Sturm sequences for six atoms in a Kerr cavity with four excitations

A boson a and a spin 3 have H = Ua†²a² + δa†a + g(a†S⁻ + aS⁺), with a†a + Sᶻ = 1. Enclose the two lowest levels E₀ and E₁ for
  (a) U = −1, δ = −1, g = 1
  (b) U = 2, δ = 2, g = 3
  (c) U = −2, δ = 1, g = 1
  (d) U = 1, δ = −3, g = 2

Bounds are rounded outwards (lower ones down, upper ones up), and square roots are rounded up. Percentages come from the rounded numbers as printed, and are rounded up.

(a) In the states with k photons, for k = 0 to 4, H is tridiagonal, and the squared element from k to k + 1 is cₖ = g²(k + 1)(4 − k)(k + 3). The diagonal is d = (0, −1, −4, −9, −16), and c = (12, 24, 30, 24). With √c ≤ (3.5, 4.9, 5.5, 4.9), Gershgorin gives E₀ ≥ −20.9. Gaussian elimination writes H − E as a sum of squares, weighted by the pivots q₀ = d₀ − E and qₖ₊₁ = dₖ₊₁ − E − cₖ/qₖ. By Sylvester's law of inertia, as many are negative as there are levels below E. They are exact fractions, shown rounded:
E | pivots (rounded) | levels below E
−19.1 | 19.10, 17.47, 13.73, 7.91, 0.07 | 0
−19 | 19.00, 17.37, 13.62, 7.80, −0.08 | 1
−11.1 | 11.10, 9.02, 4.44, −4.66, 0.25 | 1
−11 | 11.00, 8.91, 4.31, −4.97, −0.17 | 2
So −19.1 < E₀ < −19 and −11.1 < E₁ < −11. E₁ − E₀ is 8 to within 1.3%.

(b) The diagonal is d = (0, 2, 8, 18, 32), and c = (108, 216, 270, 216). With √c ≤ (10.4, 14.7, 16.5, 14.7), Gershgorin gives E₀ ≥ −23.2.
E | pivots (rounded) | levels below E
−17.3 | 17.30, 13.06, 8.76, 4.47, 0.97 | 0
−17.2 | 17.20, 12.92, 8.48, 3.37, −14.87 | 1
−3.1 | 3.10, −29.74, 18.36, 6.40, 1.33 | 1
−3 | 3.00, −31.00, 17.97, 5.97, −1.16 | 2
So −17.3 < E₀ < −17.2 and −3.1 < E₁ < −3. E₁ − E₀ is 14.2 to within 0.8%.

(c) The diagonal is d = (0, 1, −2, −9, −20), and c = (12, 24, 30, 24). With √c ≤ (3.5, 4.9, 5.5, 4.9), Gershgorin gives E₀ ≥ −24.9.
E | pivots (rounded) | levels below E
−22.1 | 22.10, 22.56, 19.04, 11.52, 0.02 | 0
−22 | 22.00, 22.45, 18.93, 11.42, −0.10 | 1
−10.9 | 10.90, 10.80, 6.68, −2.59, 0.16 | 1
−10.8 | 10.80, 10.69, 6.55, −2.78, −0.56 | 2
So −22.1 < E₀ < −22 and −10.9 < E₁ < −10.8. E₁ − E₀ is 11.2 to within 0.9%.

(d) The diagonal is d = (0, −3, −4, −3, 0), and c = (48, 96, 120, 96). With √c ≤ (7, 9.8, 11, 9.8), Gershgorin gives E₀ ≥ −24.8.
E | pivots (rounded) | levels below E
−20.2 | 20.20, 14.82, 9.72, 4.86, 0.44 | 0
−20.1 | 20.10, 14.71, 9.57, 4.57, −0.92 | 1
−9.9 | 9.90, 2.05, −40.89, 9.83, 0.14 | 1
−9.8 | 9.80, 1.90, −44.67, 9.49, −0.32 | 2
So −20.2 < E₀ < −20.1 and −9.9 < E₁ < −9.8. E₁ − E₀ is 10.3 to within 1.0%.